Casimir bounds for Ni₈ as a cubane with a dangling site on each vertex

All 8 sites are Ni²⁺ (s = 1). H = Σ J Sᵢ·Sⱼ over 10 bonds (model values, cm⁻¹):
J = 12 on 1–2, 1–3, 1–4, 2–3, 2–4, 3–4
J = 4 on 1–5, 2–6, 3–7, 4–8
Bound E₀, the lowest of its 6561 energies, by splitting H into solvable pieces.

Bounds are rounded outwards (lower ones down, upper ones up). Gaps, the slack and its shares come from the printed numbers.

If H is a sum of pieces, E₀ is at least the sum of their lowest eigenvalues. S(A) sums the spins on the sites A, so S(A)² = Σ s(s+1) + 2Σ Sᵢ·Sⱼ. Two such spins of sizes a and b, coupled to c (written a ⊗ b → c), have S(A)·S(B) = [c(c+1) − a(a+1) − b(b+1)]/2. Images are under the 24 symmetries generated by (3 4)(7 8), (1 2)(5 6) and (2 3)(6 7).

Minimizing each bond, E₀ ≥ −6×12×1×(1 + 1) − 4×4×1×(1 + 1) = −176. That would need S₁·S(2,3,4,5) = −4×2 = −8, below its minimum −5.

A star is a site with some of its neighbours. A linear program shares the couplings among stars:
  4 S₁·S(2,3,4,5) ≥ −4×1×(4 + 1) = −20; likewise S₂·S(1,3,4,6), S₃·S(1,2,4,7) and S₄·S(1,2,3,8)
  2 S₁·S(2,3,4) ≥ −2×1×(3 + 1) = −8; likewise S₂·S(1,3,4), S₃·S(1,2,4) and S₄·S(1,2,3)
Pairs in several pieces get their full J: 2×4 + 2×2 = 12 on 1–2 (and pairs equivalent by symmetry). So E₀ ≥ −4×20 − 4×8 = −112. No weights do better: ⟨Sᵢ·Sⱼ⟩ = −4/3 on 1–2, 1–3, 1–4, 2–3, 2–4, 3–4; −1 on 1–5, 2–6, 3–7, 4–8 obeys all such inequalities at this energy. But it makes S(1,2,3,4)² = 8 + 2×(−6×4/3) = −8, below its minimum 0.

Adding triangles and tetrahedra:
  6 S(1,2,3,4)² ≥ 0
  4 S₁·S₅ ≥ −4×1×(1 + 1) = −8; likewise S₂·S₆, S₃·S₇ and S₄·S₈
Subtract the squares' s(s+1) terms, 24×2 = 48. So E₀ ≥ −4×8 − 48 = −80. Bicliques such as S(1,2)·S(3,4) gain nothing.

S(A)², S(B)² and S(A)·S(B) commute, so mixed pieces are solvable too, bonded or not:
  4 S₁·S(2,3,4,5) + (2/3) S(2,3,4,5)² is least at 1 ⊗ 3 → 2: 4×(−4) + (2/3)×12 = −8 [4 images]
  −(4/3) S₅·S(2,3,4) + (1/3) S(2,3,4)² is least at 1 ⊗ 2 → 3: −(4/3)×2 + (1/3)×6 = −2/3 [4 images]
Pairs in several pieces get their full J: 2×4 + 2×4/3 + 2×2/3 = 12 on 1–2; 4/3 − 4/3 = 0 on 1–6 (and pairs equivalent by symmetry). Subtract the squares' s(s+1) terms, (44/3)×2 = 88/3. So E₀ ≥ −4×8 − 4×2/3 − 88/3 = −64.

Any state's mean energy bounds E₀ from above. A collinear state with 3, 4, 5, 6 down frustrates 1–2, 3–4 and gives −4×12 − 4×4 + 2×12 = −40. In a coupled state Sᵢ acts as gᵢS(A) (projection theorem), with g = 1 at first. Joining A to B adds the energy K times the product S(A)·S(B), where K = Σ J gᵢgⱼ over the bonds between them:
  Align S(1,6) to 2: g = 1/2.
  Align S(2,5) to 2: g = 1/2.
  Align S(3,8) to 2: g = 1/2.
  Align S(4,7) to 2: g = 1/2.
  S(3,8) with S(4,7), 2 ⊗ 2 → 0: product (0 − 6 − 6)/2 = −6, K = 12×(1/2)×(1/2) + 2×4×(1/2)×(1/2) = 5, energy −30.
  S(1,6) with S(2,5), 2 ⊗ 2 → 0: product (0 − 6 − 6)/2 = −6, K = 12×(1/2)×(1/2) + 2×4×(1/2)×(1/2) = 5, energy −30.
So E₀ ≤ −2×30 = −60, with S = 0.

method | certified E₀ | relative gap to −63.235
10 bonds | ≥ −176.000 | 178%
+ 44 stars | ≥ −112.000 | 77%
+ 5 triangles and tetrahedra | ≥ −80.000 | 27%
+ 3 bicliques | ≥ −80.000 | 27%
8 pieces as above | ≥ −64.000 | 1.2%
SDP, ⟨O†O⟩ ≥ 0 for O linear in the spins (4 moments, <0.1 s) | ≥ −80.001 | 27%
SDP, O quadratic (36 moments, <0.1 s) | ≥ −64.596 | 2.2%
collinear | ≤ −40.000 | 37%
coupled | ≤ −60.000 | 5.1%
diagonalization (blocks ≤ 280, <0.1 s) | −63.236 to −63.235 | 0

Uncertified ⟨Sᵢ·Sⱼ⟩, averaged over images, in the ground state (coupled state in brackets): −0.551 (−0.500) on 1–2, −1.472 (−1.500) on 1–5. The last split's slack, −63.235 + 64 = 0.765, divides among its pieces by how far their means in that state (from unrounded correlations) exceed their minima:
piece | mean | minimum | share with images
4 S₁·S(2,3,4,5) + (2/3) S(2,3,4,5)² | −7.8726 | −8 | 67%
−(4/3) S₅·S(2,3,4) + (1/3) S(2,3,4)² | −0.603 | −2/3 | 33%

Diagonalization finds S = 0 for the ground state. It puts other total spins, led by 1, above −61.221, so at least 2.014 cm⁻¹ higher.